Bounds on the magnetization of the Kondo–Heisenberg model on the chain at n = 1

Spin-½ electrons move on an infinite one-dimensional lattice. Each site i also has a localized spin ½, labelled i′. The bonds are j–(j+1). Each site has two bonds.

  H = Σ_bonds [−t T_ij + J′ S_i′·S_j′] + Σ_sites J_K S_i·S_i′,

with T_ij = Σ_σ (c†_iσ c_jσ + h.c.) and S_i the spin at i. Here t = 1, J′ = 1 and J_K = −2. There is n = 1 electron per site. Let m be twice the total Sᶻ per site, and e(m) the lowest energy per site at that m. How large can m be in a ground state, with and without a field term −b m?

Bounds are rounded outwards (lower ones down, upper ones up), and the lines' intercepts down. Percentages come from the printed numbers, and the percentage of saturation is rounded up.

Lower bounds come from Anderson's argument. In a symmetry-averaged state equivalent terms have equal means, so one cell of H − 2bSᶻ has the same mean as any cluster operator h with the same total coefficient for each type of term. That mean is at least the lowest level of h over all particle numbers. The coefficients are optimized on the sites 0 1 2, and then on 0 1 2 3 4, there with T_ij and S_i·S_j allowed on further pairs, in 7 s a point. Upper bounds are from matrix-product states of bond dimension up to 56. The gap between the two is given relative to the energy 1.342 that the lowest trial state gains over uncorrelated sites, filled at random so as to minimize just the on-site terms. These have energy −0.500.

At m = 1/2, with sites numbered from 1 as listed, the coefficients on three sites, at b = 0.31, round to
  h = −(T_12 + T_23)/2 − 0.19(S_1·S_1′ + S_3·S_3′)/2 − 1.81 S_2·S_2′ + (S_1′·S_2′ + S_2′·S_3′)/2 − 0.02(Sᶻ_1 + Sᶻ_3)/2 − 0.6 Sᶻ_2 − 0.24(Sᶻ_1′ + Sᶻ_3′)/2 − 0.38 Sᶻ_2′.
With 0, 1, 2, … electrons the lowest levels are about −0.54, −1.63, −2.105, −2.121, −2.105, −1.63, −0.54. The proved minimum gives e ≥ −2.1209 + 0.31 × 0.5 ≥ −1.966. A separate certificate, not shown, has less rounded coefficients, and its own minimum over all particle numbers gives −1.963.

At m = 3/2, the coefficients on three sites, at b = 1.58, round to
  h = −(T_12 + T_23)/2 − 0.65(S_1·S_1′ + S_3·S_3′)/2 − 1.35 S_2·S_2′ + (S_1′·S_2′ + S_2′·S_3′)/2 − 1.67(Sᶻ_1 + Sᶻ_3)/2 − 1.49 Sᶻ_2 − 1.38(Sᶻ_1′ + Sᶻ_3′)/2 − 1.78 Sᶻ_2′.
The levels are about −1.33, −2.89, −3.384, −3.411, −3.384, −2.89, −1.33. The proved minimum gives e ≥ −3.4108 + 1.58 × 1.5 ≥ −1.041.

The table's other lower bounds, including all those on 5 sites, come from separate certificates that are not shown. Unless stated otherwise, what follows uses the better lower bound in each row. Full polarization is m = 2. Each certificate holds at every m, as a line of slope b below e(m).
m | lower bound, 3 sites | lower bound, 5 sites | upper bound | gap | the better bound's line
0 | −2.039 | −1.921 | −1.842 | 5.9% | −1.921
1/2 | −1.963 | −1.807 | −1.712 | 7.1% | −2.087 + 0.559m
2/3 | −1.901 | −1.705 | −1.621 | 6.3% | −2.144 + 0.658m
1 | −1.607 | −1.443 | −1.386 | 4.2% | −2.337 + 0.894m
4/3 | −1.305 | −1.139 | −1.098 | 3.1% | −2.367 + 0.921m
3/2 | −1.041 | −0.979 | −0.935 | 3.3% | −2.518 + 1.026m
The fully polarized state is a single product state, with e(2) = −0.25 exactly.

Without a field, no line may lie above a trial energy at the ground state's m. Here the state with m = 0 reaches −1.842, so m ≤ (−1.842 + 2.087)/0.559 ≤ 0.44. That is 22% of saturation at most. By convexity and spin reversal e(0) is the minimum, so full polarization costs at least −0.250 + 1.842 = 1.592 and at most −0.250 + 1.921 = 1.671 per site. To beat the state with m = 3/2, saturation needs b ≥ (−0.250 + 0.935)/0.5 ≥ 1.370.

In a field, m minimizes e − bm. A line a + sm and a trial value Φ of e − bm then require a + (s − b)m ≤ Φ.
  At b = 0.2 the state with m = 0 reaches −1.842, so m ≤ (−1.842 + 2.144)/(0.658 − 0.2) ≤ 0.66.
  At b = 0.4 the state with m = 1/2 reaches −1.912, so m ≤ (−1.912 + 2.337)/(0.894 − 0.4) ≤ 0.87.
  At b = 0.6 the state with m = 2/3 reaches −2.021, so m ≥ (−2.021 + 1.921)/(0 − 0.6) ≥ 0.16 and m ≤ (−2.021 + 2.337)/(0.894 − 0.6) ≤ 1.08.
  At b = 0.8 the state with m = 1 reaches −2.186, so m ≥ (−2.186 + 2.087)/(0.559 − 0.8) ≥ 0.41 and m ≤ (−2.186 + 2.518)/(1.026 − 0.8) ≤ 1.47.

Convexity also brackets the field that holds a given m between chords:
  m = 1/2: b ≥ (−1.807 + 1.842)/0.5 ≥ 0.07 and b ≤ (−1.386 + 1.807)/0.5 ≤ 0.85
  m = 2/3: b ≥ (−1.705 + 1.842)/(2/3) ≥ 0.20 and b ≤ (−1.098 + 1.705)/(2/3) ≤ 0.92
  m = 1: b ≥ (−1.443 + 1.712)/0.5 ≥ 0.53 and b ≤ (−0.935 + 1.443)/0.5 ≤ 1.02
  m = 4/3: b ≥ (−1.139 + 1.386)/(1/3) ≥ 0.74 and b ≤ (−0.935 + 1.139)/(1/6) ≤ 1.23
  m = 3/2: b ≥ (−0.979 + 1.386)/0.5 ≥ 0.81 and b ≤ (−0.250 + 0.979)/0.5 ≤ 1.46